Ising star of six spins with a uniform cavity mode

With Pauli matrices X, Y, Z, and no cut-off on the quanta, whose energy is the unit,
H = h + a†a + gV(a + a†), g = 0.2,
h = 0.25(X₁ + X₂ + X₃ + X₄ + X₅ + X₆) + 0.25(Z₁Z₂ + Z₁Z₃ + Z₁Z₄ + Z₁Z₅ + Z₁Z₆),
V = Z₁ + Z₂ + Z₃ + Z₄ + Z₅ + Z₆.
Enclose the lowest energy E.

Bounds are rounded outwards (lower ones down, upper ones up). Gaps come from the printed numbers.

h has the lowest level −1.8508. With |A|² = A†A, dropping |a + gV|² leaves h − 0.04V² ≥ −2.263, where
V² = 6 + 2(Z₁Z₂ + Z₁Z₃ + Z₁Z₄ + Z₁Z₅ + Z₁Z₆ + Z₂Z₃ + Z₂Z₄ + Z₂Z₅ + Z₂Z₆ + Z₃Z₄ + Z₃Z₅ + Z₃Z₆ + Z₄Z₅ + Z₄Z₆ + Z₅Z₆).
The bound ignores the commutators
C = [h, V] = −0.5i(Y₁ + Y₂ + Y₃ + Y₄ + Y₅ + Y₆),
D = [V, C] = −X₁ − X₂ − X₃ − X₄ − X₅ − X₆,
C†C = 1.5 + 0.5(Y₁Y₂ + Y₁Y₃ + Y₁Y₄ + Y₁Y₅ + Y₁Y₆ + Y₂Y₃ + Y₂Y₄ + Y₂Y₅ + Y₂Y₆ + Y₃Y₄ + Y₃Y₅ + Y₃Y₆ + Y₄Y₅ + Y₄Y₆ + Y₅Y₆).

Eigenstates have ⟨[H, Va]⟩ = ⟨(C − V)a − gV²⟩ = 0. Adding cg times this and its adjoint turns the square into |a + g(1 − c)V − gcC|², and leaves h − g²[(1 + c²)V² − c(1 − c)D + c²C†C]. Its lowest level, a lower bound on E for any c, is at least −2.260 at c = 0.03, −2.259 at 0.05, −2.258 at 0.1, −2.260 at 0.15 and −2.266 at 0.2 (near the best of eleven values tried, 10 ms in all). For c = 0.1 the operator is
h − 0.0404V² + 0.0036D − 0.0004C†C = −0.243 + 0.2464(X₁ + X₂ + X₃ + X₄ + X₅ + X₆) − 0.0002(Y₁Y₂ + Y₁Y₃ + Y₁Y₄ + Y₁Y₅ + Y₁Y₆ + Y₂Y₃ + Y₂Y₄ + Y₂Y₅ + Y₂Y₆ + Y₃Y₄ + Y₃Y₅ + Y₃Y₆ + Y₄Y₅ + Y₄Y₆ + Y₅Y₆) + 0.1692(Z₁Z₂ + Z₁Z₃ + Z₁Z₄ + Z₁Z₅ + Z₁Z₆) − 0.0808(Z₂Z₃ + Z₂Z₄ + Z₂Z₅ + Z₂Z₆ + Z₃Z₄ + Z₃Z₅ + Z₃Z₆ + Z₄Z₅ + Z₄Z₆ + Z₅Z₆).

The adiabatic bound works with the coordinate q = (a + a†)/2 instead. The zero-point energy of an oscillator of frequency κ gives a†a ≥ (1 − κ²)q² − (1 − κ)/2, and what is left can be minimized at each q. The lowest level of h + 0.4qV is concave in q, so it lies above its chords, and its slope is at most 2.4 in size. At q = 0, ±0.2, …, ±1.4 it is at least −1.851, −2.032, −2.28, −2.549, −2.832, −3.125, −3.424, −3.729. With κ = 0.35 the worst piece is −1.66 − 1.465q + 0.8775q² − 0.325, at q ≈ 0.835, so E ≥ −2.597. A finer and wider grid gives −2.596 at κ = 0.35, and a coherent state at q = 0.7 gives E ≤ −2.198.

Ritz gives −2.107 with 1 quantum, −2.197 with 2, −2.2284 with 4 and −2.2294722 with 8. From below, E ≥ x if every 64×64 pivot Fₙ = h + n − x − (n + 1)g²VFₙ₊₁⁻¹V is positive, where a completed square shows Fₙ ≥ n/2 for large n. With that and Ritz at 18 quanta, E is in [−2.2294724, −2.2294723] (60 ms). Relative to the shift from h's level (≈ 0.379) the gaps are 8.8% (square), 7.5% (commutator) and 97% (adiabatic).

uncertified means | h | V² | D | C†C
lowest level at c = 0 | −1.77 | 12.41 | 3.17 | 1.39
at c = 0.1 | −1.76 | 12.55 | 3.10 | 1.39
Ritz state, with ⟨a†a⟩ ≈ 0.47 | −1.73 | 12.84 | 2.84 | 1.56

As g varies, with the lower bounds on the left:
g | square | commutator (c) | adiabatic (κ) | E | coherent state
0.05 | −1.872 | −1.871 (0.15) | −1.953 (0.85) | [−1.868, −1.867] | −1.850
0.1 | −1.937 | −1.934 (0.15) | −2.119 (0.7) | [−1.925, −1.924] | −1.884
0.15 | −2.061 | −2.056 (0.1) | −2.329 (0.5) | [−2.037, −2.036] | −1.996
0.2 | −2.263 | −2.258 (0.1) | −2.596 (0.35) | [−2.230, −2.229] | −2.198
0.3 | −2.979 | −2.973 (0.05) | −3.369 (0.15) | [−2.935, −2.934] | −2.910
0.4 | −4.709 | −4.706 (0.02) | −5.139 (0.05) | [−4.668, −4.667] | −4.647